Local energies of the spin-(½, 1, ½) Ising–Heisenberg branched chain with a field along z

Each cell n ∈ ℤ has spins aₙ, bₙ and cₙ of lengths ½, 1 and ½ (ħ = 1), and

H = Σₙ [aᶻₙcᶻₙ + cᶻₙaᶻₙ₊₁ + 0.5 aₙ·bₙ − 0.75 (aᶻₙ + bᶻₙ + cᶻₙ)].

Bound the ground-state energy per cell, e, by Barta's inequality with Jastrow functions.

Bounds are rounded outwards (lower ones down, upper ones and ⟨H⟩ up). Gaps come from the printed bounds.

Turning every aₙ by π about z leaves no positive off-diagonal element. The ground state is then nonnegative, so for any ψ > 0, e is an average of the local energy Hψ/ψ per cell over configurations, and at least its minimum. For spins of length s and z component m, put ψ = φ Π √binomial(2s, s + m). A step from m to m ± 1 then contributes s ∓ m in place of a square root. A pattern lists the sites in the order a₁, b₁, c₁, a₂, … and repeats. In patterns, +, 0 and − are m = 1, 0 and −1.

For φ = 1 the local energy is −0.75 on ↑+↑, −1 on ↑+↓, −0.5 on ↑0↑, −0.25 on ↑−↑ and −2 on ↓+↑, and a search of all patterns finds nothing lower than −2.

For φ = Πₙ u^(bᶻₙ) v^((bᶻₙ)²), lowering aᶻₙ and raising bᶻₙ multiplies φ by u v^(2bᶻₙ + 1) (with the values before the move).

pattern | local energy | at u = 2, v = 2
↑+↑ | −0.75 | −0.7500
↑+↓ | −1 | −1.0000
↑0↑ | −0.25 − 0.25uv | −1.2500
↑0↓ | −0.5 − 0.25uv | −1.5000
↓+↑ | −1.5 − 0.5u⁻¹v⁻¹ | −1.6250

Each piece of the local energy depends on at most three consecutive spins, so a configuration is a path through overlapping words, and the lowest is a cycle. The table shows a few, including the lowest from a search of them all, the pattern ↓+↑, so e ≥ −1.625.

For φ = Πₙ u^(bᶻₙ) v^(2 (aᶻₙbᶻₙ + cᶻₙaᶻₙ₊₁)) w^((bᶻₙ)²) t^(2 bᶻₙcᶻₙ), lowering aᶻₙ and raising bᶻₙ multiplies φ by u v^(−2cᶻₙ₋₁ − 2bᶻₙ − 1) w^(2bᶻₙ + 1) t^(2cᶻₙ).

pattern | local energy | at u = 4/3, v = 3/4, w = 3/2, t = 3/2
↑+↑ | −0.75 | −0.7500
↑+↓ | −1 | −1.0000
↑0↑ | −0.25 − 0.25uv⁻²wt | −1.5833
↑0↓ | −0.5 − 0.25uwt⁻¹ | −0.8333
↓+↑ | −1.5 − 0.5u⁻¹v²w⁻¹t⁻¹ | −1.59375

With words of four spins, the search finds no cycle below the pattern ↓+↑, so e ≥ −1.59375.

A matrix-product state of bond dimension 2 gives e ≤ −1.593070. Each row below optimizes one factor for every product of z components of its type, but for the conserved total, whose factor affects only ⟨H⟩ and is tuned for that. Distances count places in the order above. The factors printed above were simplified, so a row of the same type can do better. A gap is the distance to −1.593070 as a fraction of |e| ≈ 1.593070.

products | factors | e ≥ | gap | some lowest patterns | ⟨H⟩ in ψ | time without ⟨H⟩
one site | 3 | −1.613 | 1.3% | ↑0↓, ↓+↑ | −0.906 | 0.01 s
pairs, distance ≤ 1 | 6 | −1.593071 | 0.000063% | ↑0↑, ↓+↑ | −1.223 | 0.01 s
pairs, distance ≤ 2 | 9 | −1.593071 | 0.000063% | ↑0↑, ↓+↑, ↑0↑↓+↑ | −1.247 | 0.01 s
pairs, distance ≤ 3 | 12 | −1.593071 | 0.000063% | ↑0↑, ↓+↑, ↑0↑↓+↑ | −1.226 | 0.02 s
pairs, distance ≤ 4 | 15 | −1.593071 | 0.000063% | ↑0↑, ↓+↑, ↑0↑↓+↑ | −1.237 | 0.1 s
pairs, distance ≤ 5 | 18 | −1.593071 | 0.000063% | ↑0↑, ↓+↑, ↑0↑↓+↑ | not computed | 0.7 s
degree ≤ 4, distance ≤ 1 | 8 | −1.593071 | 0.000063% | ↑0↑, ↓+↑, ↑0↑↓+↑ | −1.310 | 0.01 s
degree ≤ 4, distance ≤ 2 | 19 | −1.593071 | 0.000063% | ↑0↑, ↓+↑, ↑0↑↓+↑ | −1.427 | 0.01 s

So local energies and that state give −1.593071 ≤ e ≤ −1.593070. The lower bound comes from the optimized factors of the row “pairs, distance ≤ 1”, by a separate certificate that is not printed. For comparison, locally translation-invariant density matrices on eight spins give e ≥ −1.593071 (0.6 s).